Josephson array at offset charge 2/5 on the diamond lattice: moment bootstrap

On the infinite diamond lattice, each site has a phase θ and an integer charge n = −i∂/∂θ. A site has 4 neighbours. With ν = n − 2/5 and θ_ij = θ_i − θ_j,
H = ½ Σ ν_i² − (1/3) Σ_⟨ij⟩ cos θ_ij.
Bound the ground-state energy per site, e.

Bounds and proved ranges are rounded outwards (lower ends down, upper ends up). Gaps come from the rounded bounds.

A first lower bound is an uncertainty relation. Let C + iS = (1/3) Σ_j exp i(θ − θ_j) around a site, so that C² + S² ≤ 16/9. For A = ν − i(1/2)S, A†A ≥ 0 reads ν² ≥ ½C − ¼S². A site's energy is at least ½ν² − ½C ≥ (1/8)C² − ¼C − 2/9, so e ≥ −25/72. Using instead ν² ≥ 0.16 and C ≤ 4/3 gives −44/75.

Trial states give the upper bounds −0.1514 from a mean-field product with ⟨n⟩ = 0.40 and |⟨exp iθ⟩| = 0.73; −0.1572 from a product of clusters of 4 sites.

The bootstrap works with the moments of a large periodic lattice's ground state, which stays a ground state when averaged over the space group, complex conjugation and the global phase. Let 1 be a neighbour of site 0, with a prime for another such neighbour, and average over the choices. Products are Weyl-ordered. Then
e = ½⟨ν²⟩ − (2/3)⟨cos(θ₀ − θ₁)⟩.
Minimizing this under constraints that the ground state obeys gives a lower bound. For any operators O, the matrix ⟨O†O′⟩ is positive (positivity), and ⟨[H, O]⟩ = 0 (stationarity). As no O can lower the energy, the matrix G(O, O′) = ½⟨O†[H, O′] + O′†[H, O]⟩ is positive too (stability). For example,
⟨[H, ν₀ exp i(θ₀ − θ₁)]⟩ = −1/6 − ½⟨cos(θ₁ − θ₁′)⟩ − ⟨ν₀ν₁ cos(θ₀ − θ₁)⟩ + ⟨ν₀² cos(θ₀ − θ₁)⟩ + (1/6)⟨cos(2θ₀ − 2θ₁)⟩ + ½⟨cos(2θ₀ − θ₁ − θ₁′)⟩ = 0
G(exp(iθ), exp(iθ)) = 1/2 + ⟨ν⟩
G(exp(−iθ), exp(−iθ)) = 1/2 − ⟨ν⟩
G(exp i(θ₀ − θ₁), exp i(θ₀ − θ₁)) = 1

The first rung is positivity for the operators 1, ν₀, and ν_j and exp ±iθ_0j for the 4 neighbours j of site 0. Later rungs add stationarity and stability, which grow with the moments in use, and these groups of operators (not counting any that the first rung has):
phases (17 operators): exp iθ within two steps
far (36 operators): ν and exp iθ_ij on bonds with an end within one step
two-step (36 operators): exp iθ_ik for two-step paths ijk that contain site 0
doubles (44 operators): exp 2iθ_ij on bonds at site 0, and exp ±i(θ_ji + θ_jk) for paths ijk that contain site 0
kicks (52 operators): exp iθ_i times 1, ν_i, ν_j or exp iθ_ij, and adjoints, on the same bonds
currents (16 operators): ν_i exp ±iθ_ij there
integers: ⟨O†N(N − 1)O′⟩ is positive for phase factors O, as N = n₀ or n₀ + n_j is a whole number
Each dual certificate is checked in interval arithmetic. Its residual is controlled by a priori bounds from ⟨ν²⟩ ≤ 1.5, which holds because e is at most the energy of n = 0.

Each row keeps the earlier constraints. Where there was a choice, the first column shows the gap that each candidate would leave, and the best was taken. Gaps to −0.1572 are relative to the best trial state's gain over the state n = 0, which is 0.08 + 0.1572 = 0.2372.
gap if added | added | moments | largest matrix | e ≥ | gap | seconds (other candidates excluded)
– | first rung | 10 | 14 | −0.2885 | 55% | 0.01
phases 55%, far 49%, two-step 43%, doubles 36%, kicks 31%, currents 31%, integers 55%, stationarity 55%, stability 55% | kicks | 29 | 26 | −0.2304 | 31% | 0.03
phases 31%, far 28%, two-step 29%, doubles 31%, currents 31%, integers 31%, stationarity 30%, stability 31% | far | 52 | 50 | −0.2248 | 28% | 0.05
phases 28%, two-step 27%, doubles 28%, currents 25%, integers 28%, stationarity 27%, stability 28% | currents | 69 | 66 | −0.2160 | 25% | 0.09
phases 25%, two-step 22%, doubles 21%, integers 22%, stationarity 22%, stability 25% | doubles | 146 | 110 | −0.2081 | 21% | 0.3
phases 21%, two-step 19%, integers 20%, stationarity 21%, stability 21% | two-step | 218 | 146 | −0.2028 | 19% | 0.7
phases 19%, integers 17%, stationarity 19%, stability 19% | integers | 267 | 146 | −0.1985 | 17% | 0.7
phases 17%, stationarity 17%, stability 17% | stationarity | 267 | 146 | −0.1971 | 17% | 0.6
phases 17%, stability 17% | phases | 267 | 146 | −0.1971 | 17% | 0.6
– | stability | 291 | 146 | −0.1971 | 17% | 0.9
The last rung has 19 stationarity equations. Its gap is 23% without currents, 20% without far, 19% without integers, 18% without two-step, 18% without doubles and still 17% without any one of stationarity, kicks, phases or stability.

Some optimal moments of the first and last rungs follow. They are uncertified, and quantities at an optimum use their unrounded values. Extremizing a moment on the last rung, with the energy held below the best trial state's, proves a range for it. A dash marks a first-rung moment that isn't in e.
moment | first rung | last rung | proved range
⟨ν⟩ | – | −0.01 | −0.19 to 0.21
⟨ν²⟩ | 0.25 | 0.39 | 0.30 to 0.55
⟨cos(θ₀ − θ₁)⟩ | 0.62 | 0.59 | 0.46 to 0.65
⟨ν₀ν₁⟩ | – | −0.07 | −0.18 to 0.03
⟨cos(2θ₀ − 2θ₁)⟩ | – | 0.11 | 0.02 to 0.17
The mean charge ⟨n⟩ = ⟨ν⟩ + 2/5 is strictly between 0 and 1, which excludes a Mott insulator of integer filling. In all, −0.1971 ≤ e ≤ −0.1572. Fitted to the last rung's moments, the operator A ≈ ν₀ + 0.015 − 0.34i Σ_j sin θ_0j + 0.066i Σ_j sin 2θ_0j has ⟨A†A⟩ = 0.016 before rounding, against 0.39 for its first term alone, so its square is a nearly tight constraint.

With kicks, far, currents, doubles and two-step added, at other Josephson couplings:
factor | e ≥ | trial state's e | ⟨ν⟩
1/4 | −0.009 | 0.067 | −0.39 to 0.39
1/2 | −0.046 | 0.007 | −0.33 to 0.33
2 | −0.633 | −0.590 | −0.29 to 0.29
4 | −1.639 | −1.570 | −0.37 to 0.37